Is there a gap in a dipole-conserving chain of thin-torus type?

Each site of an infinite chain has the states |0⟩, |1⟩, and H = Σhᵢ, where hᵢ acts on 4 consecutive sites as P₁ + P₂, with orthogonal projectors on
P₁: 3|0110⟩ − 2|1001⟩
P₂: the span of |0101⟩, |1010⟩, |1011⟩, |1101⟩
Bound Δ, the infimum of the positive spectrum over all finite defects and domain walls between zero-energy states.

All bounds are rounded outwards (lower ones down, upper ones up). The percentage width comes from the printed bounds, as does the percentage after “at least”, which is rounded down.

The moves conserve the count N(1). Up to period 3, the repeating patterns on which no term acts are 0 and 1.

Upper bounds. H maps a finite defect in such patterns only to other shapes and positions of it, and any positive level among these is at least Δ. A search of thousands of defects for low levels gave these examples:
- …000 11000 111…, …000 100100 111… and …000 1000110 111… form a closed class, which stays in place. On it 13H = [[9,−6,0], [−6,8,−6], [0,−6,35]]. Here the lowest level is at most 0.1436, a root of 169x³ − 676x² + 595x − 72.
- …000 11000111 000…, …000 100100111 000…, …000 100011011 000… and …000 1000111001 000… form a closed class, which stays in place. On it 13H = [[9,−6,0,0], [−6,8,−6,0], [0,−6,44,−6], [0,0,−6,4]]. Here the lowest level is at most 0.1315, a root of 2197x⁴ − 10985x³ + 12428x² − 3640x + 288.
- …000 100011100011 000…, …000 1000111001001 000…, …000 1000110110001 000…, …000 1001001110001 000… and …000 110001110001 000… form a closed class, which stays in place. On it 13H = [[9,−6,0,0,0], [−6,8,−6,0,0], [0,−6,44,−6,0], [0,0,−6,8,−6], [0,0,0,−6,9]]. Here the lowest level is at most 0.115654, a root of 169x³ − 793x² + 712x − 72.

On 5 sites, h₁+h₂ splits the strings on which it acts into connected classes:
00101 (and 3 more with this spectrum): 1
00110 01001 (and 1 more with this spectrum): [[9,−6], [−6,4]]/13, eigenvalues 0, 1
01010 (and 4 more with this spectrum): 2
01101 10011 (and 1 more with this spectrum): [[22,−6], [−6,4]]/13, characteristic polynomial 13x² − 26x + 4, eigenvalues (13 − 3√13)/13, (13 + 3√13)/13

On 7 sites, h₁+h₂+h₃+h₄ has these lowest classes:
0001101 0010011 (and 1 more with this spectrum): [[22,−6], [−6,4]]/13, characteristic polynomial 13x² − 26x + 4, eigenvalues (13 − 3√13)/13, (13 + 3√13)/13
0010110 0011001 0100101 (and 1 more with this spectrum): [[35,−6,0], [−6,13,−6], [0,−6,17]]/13, characteristic polynomial 169x³ − 845x² + 1199x − 451, eigenvalues 0.598, 1.58, 2.82
0011010 0100110 0101001 (and 1 more with this spectrum): [[35,−6,0], [−6,13,−6], [0,−6,30]]/13, characteristic polynomial 169x³ − 1014x² + 1823x − 870, eigenvalues 0.753, 2.41, 2.84
0011011 0100111 (and 3 more with this spectrum): [[35,−6], [−6,4]]/13, characteristic polynomial 13x² − 39x + 8, eigenvalues (39 − √1105)/26, (39 + √1105)/26
0110001 1000110 1001001: [[9,0,−6], [0,9,−6], [−6,−6,8]]/13, eigenvalues 0, 9/13, 17/13
0110110 0111001 1001110: [[44,−6,−6], [−6,4,0], [−6,0,4]]/13, characteristic polynomial (13x − 4)(13x² − 48x + 8), eigenvalues (24 − 2√118)/13, 4/13, (24 + 2√118)/13
1011011 1100111 (and 1 more with this spectrum): [[48,−6], [−6,4]]/13, characteristic polynomial 13x² − 52x + 12, eigenvalues (26 − 2√130)/13, (26 + 2√130)/13

Lower bounds. Let εₘ be the least nonzero level of m consecutive terms with open ends. Terms more than 3 apart commute, so their products are ≥ 0, and ‖h‖ ≤ 1. Squaring the block and adding its translates, as Knabe did, then gives Δ ≥ (mεₘ − 3²)/(m − 3), which no length below makes positive. More flexibly, a semidefinite program makes Σᵢⱼhᵢhⱼ/(m − |i − j|) − γΣhᵢ/m + Y⊗1 − 1⊗Y ≥ 0 on the block, where Y acts on the excited states of m − 1 terms, within each class of strings that they connect. Over all translates Y cancels and only distant products are missing, so H² ≥ γH and Δ ≥ γ.
m | largest matrix | εₘ ≥ | in the class of | unknowns in Y | γ | seconds
4 | 3 | 0.1679 | 0001101 | 48 | fails (≈ −0.38) | 0.07
5 | 6 | 0.1128 | 01100011 | 121 | none | 0.1
6 | 6 | 0.1128 | 001100011 | 296 | 0.0617 | 2
7 | 10 | 0.1128 | 0001100011 | 705 | 0.0899 | 3
8 | 10 | 0.1128 | 00001100011 | 1659 | 0.115653 | 7
9 | 20 | 0.1128 | 000001100011 | – | not run | 0.8

What mattered at m = 8. Each version of that inequality is limited by a worst block state (uncertified), whose products at distance 0, 1, … add up to about the best γ, in units of its energy. With Y = 0 it has 9, 9, 1, 31, 31, 1, 9, 9% of its energy on successive terms (averaged over degenerate states), whereas Y forces equal shares.
version | % of its energy in the leading parts of h | products by distance | γ
Y = 0 | P₁: 97, P₂: 3 | 1.000, −0.032, −0.078, −1.118, ≈0, ≈0, ≈0, ≈0 | none
no products beyond distance 3 | P₁: 85, P₂: 15 | 1.0000, −0.2639, −0.3648, −0.3594 | 0.0119
full | P₁: 59, P₂: 41 | 1.000, −0.363, −0.773, 0.252, ≈0, ≈0, ≈0, ≈0 | 0.115653

So 0.115653 ≤ Δ ≤ 0.115654, a width of under 0.001% of the upper bound. The level ε₉ ≤ 0.1129, with 22, 25, ≈0, ≈0, 6, ≈0, ≈0, 25, 22% of its energy on successive terms (averaged over its degenerate states), lies at least 2.3% below Δ: the ends put it inside the bulk gap.